Valence bonds for a Heisenberg magnet on a graph of six sites and eight bonds

Site i has spin sᵢ and spin vector Sᵢ (ħ = 1). Enclose the lowest level E₀ of total spin 0, for
  (a) H = S₁·S₂ + S₂·S₃ + S₂·S₄ + S₂·S₅ + S₃·S₅ + S₃·S₆ + S₄·S₅ + S₄·S₆, with all spins 1/2
  (b) H = 4S₁·S₂ + S₂·S₃ + S₂·S₄ + S₂·S₅ + 2S₃·S₅ + S₃·S₆ + 2S₄·S₅ + S₄·S₆, with all spins 1/2
  (c) H = S₁·S₂ + S₂·S₃ + S₂·S₄ + S₂·S₅ + 3S₃·S₅ + S₃·S₆ + 3S₄·S₅ + S₄·S₆, with all spins 1/2
  (d) H = 2S₁·S₂ + 3S₂·S₃ + 3S₂·S₄ + 2S₂·S₅ + 3S₃·S₅ + 2S₃·S₆ + 3S₄·S₅ + 2S₄·S₆, with all spins 1/2

Bounds, including those on percentages, are rounded outwards (lower ones down, upper ones up). Percentages come from the rounded numbers as printed.

(a) Let (i j) be the singlet ↑ᵢ↓ⱼ − ↓ᵢ↑ⱼ. A basis is a = (1 2)(3 4)(5 6), b = (1 6)(2 3)(4 5), c = (1 2)(3 6)(4 5), d = (1 4)(2 3)(5 6), e = (1 6)(2 5)(3 4). The operator Tᵢⱼ = ½ − 2Sᵢ·Sⱼ is 1 minus the swap, and crossed bonds reduce by (1 3)(2 4) = (1 2)(3 4) + (1 4)(2 3). It turns a, b, c, d, e into
  T₁₂: 2a, −c, 2c, −a, −a
  T₂₃: −d, 2b, −b, 2d, −b
  T₂₄: a + d, b + e, −a − b − d − e, a + d, b + e
  T₂₅: −e, −e, a + b + c + d + e, a + b + c + d + e, 2e
  T₃₅: a + c, b + e, a + c, −a − b − c − e, b + e
  T₃₆: −c, −c, 2c, a + b + c + d + e, a + b + c + d + e
  T₄₅: −c, 2b, 2c, −b, −b
  T₄₆: a + c, b + d, a + c, b + d, −a − b − c − d
Here H = 2 + K/2 with K = −T₁₂ − T₂₃ − T₂₄ − T₂₅ − T₃₅ − T₃₆ − T₄₅ − T₄₆, and
  Ka = −5a + e
  Kb = −7b + 2c − d − e
  Kc = −2a + b − 9c
  Kd = −a − b − c − 6d − e
  Ke = a − 5e

The characteristic polynomial is x⁵ + 32x⁴ + 400x³ + 2444x² + 7304x + 8544 = (x + 4)(x + 6)(x³ + 22x² + 156x + 356). At x = −9.71 − u, x³ + 22x² + 156x + 356 is −(u³ + 7.13u² + 11.6123u + 0.00841…), which has no zero for u ≥ 0, and at x = −9.7 it has the other sign, 0.107. The factor x + 6 vanishes at −6 and x + 4 vanishes at −4. So the lowest root lies between −9.71 and −9.7. Hence −2.855 ≤ E₀ ≤ −2.85. The best single pairing, (1 2)(3 6)(4 5), has −9/4, so resonance supplies between 21% and 22% of E₀.

(b) Here H = 13/4 + K/2 with K = −4T₁₂ − T₂₃ − T₂₄ − T₂₅ − 2T₃₅ − T₃₆ − 2T₄₅ − T₄₆, and
  Ka = −12a + e
  Kb = −10b + 5c − d − 2e
  Kc = −3a + b − 18c
  Kd = 3a + b − 6d
  Ke = 4a − 6e

The characteristic polynomial is x⁵ + 52x⁴ + 1024x³ + 9572x² + 42616x + 72624 = (x² + 18x + 68)(x³ + 34x² + 344x + 1068). At x = −18.58 − u, x³ + 34x² + 344x + 1068 is −(u³ + 21.74u² + 116.2092u + 0.283…), and at x = −18.57 it is about 0.88. The factor x² + 18x + 68 first vanishes at −9 − √13 ≈ −12.61. So the lowest root lies between −18.58 and −18.57. Hence −6.04 ≤ E₀ ≤ −6.035. The best single pairing, (1 2)(3 6)(4 5), has −21/4, so resonance supplies between 13% and 14% of E₀.

(c) Here H = 3 + K/2 with K = −T₁₂ − T₂₃ − T₂₄ − T₂₅ − 3T₃₅ − T₃₆ − 3T₄₅ − T₄₆, and
  Ka = −7a + e
  Kb = −13b + 2c − d − 3e
  Kc = −4a + b − 15c
  Kd = a + 3b + c − 6d + e
  Ke = a − 7e

The characteristic polynomial is x⁵ + 48x⁴ + 888x³ + 7932x² + 34328x + 57792 = (x + 6)(x + 8)(x³ + 34x² + 364x + 1204). At x = −15.7 − u, x³ + 34x² + 364x + 1204 is −(u³ + 13.1u² + 35.87u + 0.033), and at x = −15.69 it is about 0.32. The factor x + 8 vanishes at −8 and x + 6 vanishes at −6. So the lowest root lies between −15.7 and −15.69. Hence −4.85 ≤ E₀ ≤ −4.845. The best single pairing, (1 2)(3 5)(4 6), has −15/4, so resonance supplies between 22% and 23% of E₀.

(d) Here H = 5 + K/2 with K = −2T₁₂ − 3T₂₃ − 3T₂₄ − 2T₂₅ − 3T₃₅ − 2T₃₆ − 3T₄₅ − 2T₄₆, and
  Ka = −12a + 2e
  Kb = −20b + 4c − 2d − 4e
  Kc = −4a + 4b − 21c + d + e
  Kd = −2a − c − 15d − e
  Ke = 2a − 12e

The characteristic polynomial is x⁵ + 80x⁴ + 2504x³ + 38392x² + 288528x + 850080 = (x + 10)(x + 14)(x³ + 56x² + 1020x + 6072). At x = −24.37 − u, x³ + 56x² + 1020x + 6072 is −(u³ + 17.11u² + 72.2507u + 0.441…), and at x = −24.36 it is about 0.28. The factor x + 14 vanishes at −14 and x + 10 vanishes at −10. So the lowest root lies between −24.37 and −24.36. Hence −7.185 ≤ E₀ ≤ −7.18. The best single pairing, (1 2)(3 5)(4 6), has −21/4, so resonance supplies between 26% and 27% of E₀.